Casimir inequalities for a spin-(1, ½, 3/2) Heisenberg strip with three sites, one square and four hexagons per cell

Each cell n ∈ ℤ has spins aₙ, bₙ and cₙ of lengths 1, ½ and 3/2 (ħ = 1), and

H = Σₙ [aₙ·bₙ + bₙ·cₙ₊₁ + aₙ·cₙ + bₙ·bₙ₊₁ + cₙ·aₙ₊₂].

Bound the ground-state energy per cell, e, in exact rationals by adding angular momenta.

Bounds and percentage ranges are rounded outwards (lower ends down, upper ends up), but a fraction's decimal after ≈ is rounded to the nearest. The gap and percentages come from the printed bounds.

Averaged over n, let x = ⟨aₙ·bₙ⟩, y = ⟨bₙ·cₙ₊₁⟩, z = ⟨aₙ·cₙ⟩, u = ⟨bₙ·bₙ₊₁⟩ and v = ⟨cₙ·aₙ₊₂⟩, so that e = x + y + z + u + v. A block here is two groups of spins, with one coupling inside each and one between them. The pairs in a group of total length A add up to [A(A + 1) − Σs(s + 1)]/2, and groups of lengths A ≥ B have a scalar product in [−B(A + 1), AB]. A block's lowest level is a linear inequality on the means, and a linear program combines these.

Single bonds give x ≥ −1, y ≥ −5/4, z ≥ −5/2, u ≥ −3/4 and v ≥ −5/2, so e ≥ −1 − 5/4 − 5/2 − 3/4 − 5/2 = −8.

Blocks of three spins:
- b₁·(a₁ + c₂) ≥ −½×(5/2 + 1), so x + y ≥ −7/4 (the last optimum had −9/4).
- b₂·(b₁ + a₂) ≥ −½×(3/2 + 1), so x + u ≥ −5/4 (was −7/4).
- b₁·(b₂ + c₂) ≥ −½×(2 + 1), so y + u ≥ −3/2 (was −2).
- a₃·(c₁ + c₃) ≥ −1×(3 + 1), so z + v ≥ −4 (was −5).
Then e = (1/2)(x + y) + (1/2)(x + u) + (1/2)(y + u) + (z + v) ≥ −7/8 − 5/8 − 3/4 − 4 = −25/4 = −6.25. An optimal point is x = −3/4, y = −1, z = −7/4, u = −1/2, v = −9/4.

Blocks of four spins:
- a₃·(c₁ + b₃ + c₃) ≥ −1×(7/2 + 1), so x + z + v ≥ −9/2 (was −19/4).
Then e = (x + z + v) + (y + u) ≥ −9/2 − 3/2 = −6. An optimal point is x = −1/2, y = −5/4, z = −3/2, u = −1/4, v = −5/2. Such blocks of five or six gain nothing in x, y, z, u and v alone.

All two-group blocks of up to six among nine consecutive spins (ordered a₁, b₁, c₁, a₂, …), with 24 unknowns, stay at −6.

From above, take products of blocks in which two groups at full length are coupled to their least total spin. The projection theorem gives the moments, and a bond between blocks has their product. Periods of 1, 2 and 3 cells were searched.
- Single spins, repeated every two cells: point a₁, b₂, c₂ up and b₁, c₁, a₂ down. Then x = −1/2, y = −3/4, z = −3/2, u = −1/4 and v = −3/2, so e ≤ −9/2 = −4.5.
- Pairs: nothing lower was found.
- Up to five spins, repeated every two cells: couple a₁ + b₂ + c₂ (spin 3) with b₁ to total spin 5/2, pointing up, so that ⟨a₁·b₁⟩ = −2/3, ⟨b₁·b₂⟩ = −1/3, ⟨b₁·c₂⟩ = −1, ⟨aᶻ₁⟩ = 20/21, ⟨bᶻ₂⟩ = 10/21, ⟨cᶻ₂⟩ = 10/7 and ⟨bᶻ₁⟩ = −5/14; point c₁, a₂ down. Then x = (−2/3 − 10/21)/2 = −4/7, y = (−1 − 5/7)/2 = −6/7, z = −10/7, u = (−1/3 − 25/147)/2 = −37/147 and v = −10/7, so e ≤ −667/147 ≈ −4.5374.

Numerically, locally translation-invariant density matrices on 8 spins certify e ≥ −5.750 (2 s for the best cluster tried), and a matrix-product state of bond dimension 32 certifies e ≤ −5.495 (2 s). The gap between the rational bounds −6 and −667/147 is 1.46, about 27% of |e| ≈ 5.495. By the numerical bounds, the rational lower bound's own error is 17 to 35% of that gap.

The matrix-product state has x = −0.539, y = −0.958, z = −1.872, u = −0.279 and v = −1.847 (uncertified). Its excess over −6, which includes its own error, is the sum of each inequality's slack times its multiplier:

inequality | slack | multiplier | product
x + z + v ≥ −9/2 | 0.242 | 1 | 0.242
y + u ≥ −3/2 | 0.263 | 1 | 0.263

These products, from the rounded means, add up to 0.505.

With coupling J on the v bonds, e = x + y + z + u + Jv. Other blocks then matter too:
- a₁·(b₁ + c₁) ≥ −1×(2 + 1), so x + z ≥ −3.

J | optimal x, y, z, u, v | e ≥
0 to 1 | −1/2, −5/4, −5/2, −1/4, −3/2 | −9/2 − (3/2)J
1 to 4 | −1/2, −5/4, −3/2, −1/4, −5/2 | −7/2 − (5/2)J